Random springs in a harmonic hexagonal close-packed lattice: the zero-point energy

Atoms of mass 1 on the infinite hexagonal close-packed lattice have one displacement x each. A site has 6 in-plane bonds and 6 interlayer bonds. A bond costs ½K(x_i − x_j)², with K = 1 (in-plane) and 1 (interlayer). Independently, with probability 1/2, each in-plane bond has its stiffness multiplied by 1/4.
Bound the quantum ground-state energy per atom, e, with ħ = 1.

Bounds and ranges, including those in percent, are rounded outwards (lower ends down, upper ends up). Gaps and other percentages come from the printed bounds.

Let ξ = 1 or 1/4 be the factor on an in-plane bond's stiffness, so that ξ_k = ⟨ξᵏ⟩ = 5/8, 17/32, 65/128, 257/512. With D the force-constant matrix in mass-weighted coordinates, e = ½ tr √D per atom. This is 1.70660 to 1.70663 if every ξ = 1, and 1.34384 to 1.34387 if every ξ = 1/4. It is jointly concave in the ξ's and, as a trace norm, jointly convex in their square roots. By Jensen's inequality, the uniform crystal with ξ = 5/8 gives e ≤ 1.5374, and that with ξ = 9/16 = ⟨√ξ⟩² gives e ≥ 1.5070. Raising one ξ lowers D^(−1/2), and with it the slope of e in any other, so e is also concave in the probability. Two pure domains thus give e ≥ 1/2 × 1.70660 + 1/2 × 1.34384 ≥ 1.5252.

At most μ₀ = 1 mode per atom can have ω > 0. The moments μ_k = tr Dᵏ per atom are sums over closed walks on the springs. Staying on one has the weight K(1/m_i + 1/m_j), and stepping to another at the same atom ±K/m. Using one in-plane bond j times brings a factor ξ_j:
μ₁ = 6 + 6ξ₁ = 39/4
μ₂ = 42 + 72ξ₁ + 12ξ₂ + 30ξ₁² = 3363/32
μ₃ = 324 + 720ξ₁ + 216ξ₂ + 540ξ₁² + 24ξ₃ + 180ξ₁ξ₂ + 108ξ₁³ = 153345/128
μ₄ = 2682 + 6912ξ₁ + 2784ξ₂ + 7080ξ₁² + 576ξ₃ + 4320ξ₁ξ₂ + 2592ξ₁³ + 48ξ₄ + 480ξ₁ξ₃ + 270ξ₂² + 1404ξ₁²ξ₂ + 192ξ₁⁴ = 3629979/256

Now 2e sums ω over the modes, and μ_k sums ω²ᵏ. By Hölder's inequality, e ≤ ½√(μ₀μ₁) ≤ 1.5613 and e ≥ ½√(μ₁³/μ₂) ≥ 1.4848. Polynomials that are nonnegative for ω ≥ 0 and have no odd power beyond ω, summed over the modes, do better:
(ω − 3)⁴(ω² + 12ω + 45) = ω⁶ − 45ω⁴ + 1215ω² − 3888ω + 3645 ≥ 0, so 7776e ≤ 3645μ₀ + 1215μ₁ − 45μ₂ + μ₃, or e ≤ 1.5381.
ω(ω − 3)²(ω − 4)²(61ω³ + 854ω² + 4309ω + 8232) = 61ω⁸ − 3194ω⁶ + 64621ω⁴ − 762480ω² + 1185408ω ≥ 0, so 2370816e ≥ 762480μ₁ − 64621μ₂ + 3194μ₃ − 61μ₄, or e ≥ 1.5203.

Such polynomials with n double roots need the moments up to μ_2n, and the best roots are Gauss nodes. The moments are exact, from an expansion in the fluctuations of ξ with the listed number of terms.
n | μ_2n/μ_(2n−1) | terms | e ≥ | e ≤ | gap/upper bound | seconds from n − 1 to n
2 | 11.8 | 342 | 1.5254 | 1.5369 | 0.75% | 0.006
3 | 12.4 | 4700 | 1.5313 | 1.5347 | 0.22% | 0.03
4 | 12.8 | 62713 | 1.53285 | 1.53414 | 0.084% | 0.4
5 | 13.1 | 822633 | 1.53338 | 1.53399 | 0.040% | 5
In all, 1.53338 ≤ e ≤ 1.53399.

The random mixture lies 0.53% to 0.58% above two pure domains. At other probabilities, with n = 4:
probability | μ₁ | μ₂ | e ≥ | e ≤ | excess over domains
0.1 | 11.55 | 145.14375 | 1.67239 | 1.67353 | 0.12% to 0.20%
0.25 | 10.875 | 129.49 | 1.62124 | 1.62244 | 0.32% to 0.41%
0.75 | 8.625 | 82.805 | 1.44019 | 1.44152 | 0.39% to 0.49%
0.9 | 7.95 | 70.44375 | 1.38239 | 1.38369 | 0.16% to 0.26%